Rabi model with a Stark term and a Kerr term: which of two sectors lies lower

A doublet (σz = ±1, σ₊ = σ₋† = |↑⟩⟨↓|) couples to an untruncated oscillator a. In units of a's quantum,
H = a†a + 1.5σz − 0.1σz a†a + 0.25a†²a² + 0.8(a + a†)(σ₊ + σ₋).
E₁ is the lowest energy among the states that H connects to |0,↓⟩ (no quanta), and E₂ the same for |0,↑⟩. Enclose E₂ − E₁.

Bounds are rounded outwards (lower ones down, upper ones up), and pivots are rounded down. Gaps come from the printed numbers.

First sector. aσ₊ annihilates |0,↓⟩, and a†σ₊ and a†σ₋ alternately generate |0,↓⟩, |1,↑⟩, |2,↓⟩, |3,↑⟩, |4,↓⟩, …. In this chain d(n) = ⟨n|H|n⟩ and β(n) = ⟨n−1|H|n⟩², counting sites from 0.
|2j,↓⟩: d(2j) = 2j − 1.5 + 0.1(2j) + 0.25(2j)(2j−1) = j² + 1.7j − 1.5, β(2j) = 0.64(2j).
|2j+1,↑⟩: d(2j+1) = (2j+1) + 1.5 − 0.1(2j+1) + 0.25(2j+1)(2j) = j² + 2.3j + 2.4, β(2j+1) = 0.64(2j+1).
Thus d = −1.5, 2.4, 1.2, 5.7, 5.9, 11, 12.6, 18.3, … and β = 0, 0.64, 1.28, 1.92, 2.56, 3.2, 3.84, 4.48, ….

Second sector. aσ₋ annihilates |0,↑⟩, and a†σ₋ and a†σ₊ alternately generate |0,↑⟩, |1,↓⟩, |2,↑⟩, |3,↓⟩, |4,↑⟩, ….
|2j,↑⟩: d(2j) = 2j + 1.5 − 0.1(2j) + 0.25(2j)(2j−1) = j² + 1.3j + 1.5, β(2j) = 0.64(2j).
|2j+1,↓⟩: d(2j+1) = (2j+1) − 1.5 + 0.1(2j+1) + 0.25(2j+1)(2j) = j² + 2.7j − 0.4, β(2j+1) = 0.64(2j+1).
Thus d = 1.5, −0.4, 3.8, 3.3, 8.1, 9, 14.4, 16.7, … and β = 0, 0.64, 1.28, 1.92, 2.56, 3.2, 3.84, 4.48, ….

In the first sector, ψ = (50, −11, 5, −1) has Σψ² = 2647 and Σdψ² = −3750 + 290.4 + 30 + 5.7 = −3423.9, and the links subtract 2(550√0.64 + 55√1.28 + 5√1.92) ≥ 1018.3, so ⟨H⟩ ≤ (−3423.9 − 1018.3)/2647 ≤ −1.678. For any weight q > 0, a link can lower the energy by at most qψ(n)² + (β/q)ψ(n−1)², by a completed square. So H ≥ diag R, with R(n) = d(n) − q(n) − β(n+1)/q(n+1) and q(0) = 0. In the second sector, q(2j) = 2(2j) and q(2j+1) = 1.25(2j+1) give
R(2j) = j² + 1.3j + 1.5 − 2(2j) − 0.512 = j² − 2.7j + 0.988,
R(2j+1) = j² + 2.7j − 0.4 − 1.25(2j+1) − 0.32 = j² + 0.2j − 1.97.
Beyond site 3, R(n) ≥ R(4) = −0.412 ≥ x = −0.961, so there the pivots of H − x, eliminated inwards by p(n) = d(n) − x − β(n+1)/p(n+1), are at least q(n). From q(4) = 8, rounding down:
p(3): 4.261 − 2.56/8 → 3.941
p(2): 4.761 − 1.92/3.941 → 4.273
p(1): 0.561 − 1.28/4.273 → 0.261
p(0): 2.461 − 0.64/0.261 → 0.008
All are positive, so E₂ ≥ −0.961 > −1.678 ≥ E₁.

Conversely, for E₂, ψ = (16, −50, 13, −4) has Σψ² = 2941 and Σdψ² = 384 − 1000 + 642.2 + 52.8 = 79, and the links subtract 2(800√0.64 + 650√1.28 + 52√1.92) ≥ 2894.8, so ⟨H⟩ ≤ (79 − 2894.8)/2941 ≤ −0.957. For E₁, q(2j) = 1.25(2j) and q(2j+1) = 2(2j+1) give
R(2j) = j² + 1.7j − 1.5 − 1.25(2j) − 0.32 = j² − 0.8j − 1.82,
R(2j+1) = j² + 2.3j + 2.4 − 2(2j+1) − 0.512 = j² − 1.7j − 0.112.
Beyond site 3, R(n) ≥ R(5) = 0.488 ≥ x = −1.68, and from q(4) = 5:
p(3): 7.38 − 2.56/5 → 6.868
p(2): 2.88 − 1.92/6.868 → 2.6
p(1): 4.08 − 1.28/2.6 → 3.587
p(0): 0.18 − 0.64/3.587 → 0.001
Hence 0.717 ≤ E₂ − E₁ ≤ −0.957 + 1.68 = 0.723.

With more digits, and the two gaps' sum relative to the splitting of about 0.719:
last site kept | E₁ | E₂ | both gaps/splitting | decided | time
1 | [−1.680, −1.657] | [−0.98, −0.69] | 0.44 | yes | 6 ms
2 | [−1.6789, −1.6762] | [−0.962, −0.933] | 0.044 | yes | 8 ms
3 | [−1.67848, −1.67830] | [−0.9598, −0.9576] | 0.0033 | yes | 6 ms
4 | [−1.6784181, −1.6784129] | [−0.95964, −0.95950] | 2.0e-4 | yes | 6 ms
5 | [−1.67841711, −1.67841692] | [−0.9595863, −0.9595837] | 3.9e-6 | yes | 6 ms
So 0.7188306 ≤ E₂ − E₁ ≤ 0.7188335 from the last row, against 1.1 without the coupling. The last row's upper states have ⟨a†a⟩ ≈ 0.0658 and ⟨σz⟩ ≈ −0.905, against ⟨a†a⟩ ≈ 0.985 and ⟨σz⟩ ≈ −0.703 (uncertified).

With the couplings scaled by λ:
λ | E₂ − E₁
0.25 | [1.07, 1.08]
0.5 | [0.988, 0.989]
0.75 | [0.865, 0.866]
1 | [0.718, 0.719]
1.25 | [0.561, 0.562]
1.5 | [0.407, 0.408]
2 | [0.163, 0.164]